Two electrons in He₈¹⁴⁺, with neighbouring nuclei 0.4 bohr apart

Nuclei of charges 2, 2, 2, 2, 2, 2, 2 and 2 are fixed on one and then the other inscribed tetrahedron of a cube of edge 0.4 bohr. In atomic units and in the continuum, an electron has h = −∇²/2 − Σ Zₖ/rₖ. Bound the lowest level E of H = h₁ + h₂ + 1/r₁₂.

Final and intermediate bounds are rounded outwards (lower ones down, upper ones up). Gaps come from the printed bounds.

1. The united atom. Sharing the kinetic energy and the repulsion as 1/8, 1/8, 1/8, 1/8, 1/8, 1/8, 1/8, 1/8 makes H an average of ions of charge 16. Their bare ground state has ⟨r₁₂⟩ = 35/256, so Bazley's projection gives E ≥ −256 + min(256/35, 96) = −8704/35 ≥ −248.69.

2. The two lowest levels e₁ and e₂ of h. With K = (κ² − ∇²)/2, each 1/rₖ is K/κ on e^(−κrₖ) and at most K/(2κ) on its K-orthogonal complement (Coulomb Sturmians). In K's inner product their normalized overlap is S = (1 + κd)e^(−κd) at distance d. So h's nth level is at least −κ²/2 if Σ Zₖ + λₙ ≤ 2κ, where λₙ is the nth largest eigenvalue of SₖₗZₗ.
At κ = 9.44, S is at most 0.1095 (d = 0.4), 0.0305 (d = 0.4√2) and 0.0109 (d = 0.4√3), and λ₁ is at most the largest row sum:
nuclei 1, 2, 3, 4, 5, 6, 7 and 8: 2 + 6·0.1095 + 6·0.0305 + 2·0.0109 ≤ 2.862
As 16 + 2.862 ≤ 2·9.44, e₁ ≥ −9.44²/2 ≥ −44.56.
At κ = 9.24, S, rounded up by less than 0.001, is 0.117, 0.034 and 0.013, and by interlacing λ₂ is at most the largest absolute row sum after subtracting 0.116 from every S:
nuclei 1, 2, 3, 4, 5, 6, 7 and 8: 2·0.884 + 6·0.001 + 6·0.083 + 2·0.104 = 2.48
As 16 + 2.48 ≤ 2·9.24, e₂ ≥ −42.69. Without repulsion, E ≥ −2·44.56 = −89.12.

3. Projecting on the unknown orbital. With Δ = e₂ − e₁, the dipole sum rule limits each coordinate's variance in h's ground state to 1/(2Δ), so ⟨r₁₂⟩ ≤ √(3/Δ) for two electrons in it. Bazley's bound 2e₁ + min(√(Δ/3), Δ) rises with both levels, so their lower bounds may stand in.
E ≥ −2·44.56 + min(√(1.87/3), 1.87) ≥ −88.34.

4. A trial state. Put both electrons in (1 + s)e^(−s) at the centre of charge, with s = 5.8r. Its kinetic energy is (3/14)·5.8², its self-repulsion is (5373/12544)·5.8, and its potential is 5.8·v(s), with v = 1/s − (1/s + 19/14 + 5s/7 + s²/7)e^(−2s).
Charge 16 at distance 0.4√(3/4): s ≤ 2.0092 and v ≥ 0.42818.
So E ≤ (3/7)·5.8² − 11.6·(16·0.42818) + (5373/12544)·5.8 ≤ −62.56.

Result: −88.34 ≤ E ≤ −62.56. Relative to the trial state's total binding, 62.56, the gaps are 298% (united atom), 42.5% (no repulsion) and 41.2% (sum rule). A Gaussian basis gives e₁ ≈ −33.36 and e₂ ≈ −22.79 (uncertified), with which step 3 would give −64.84.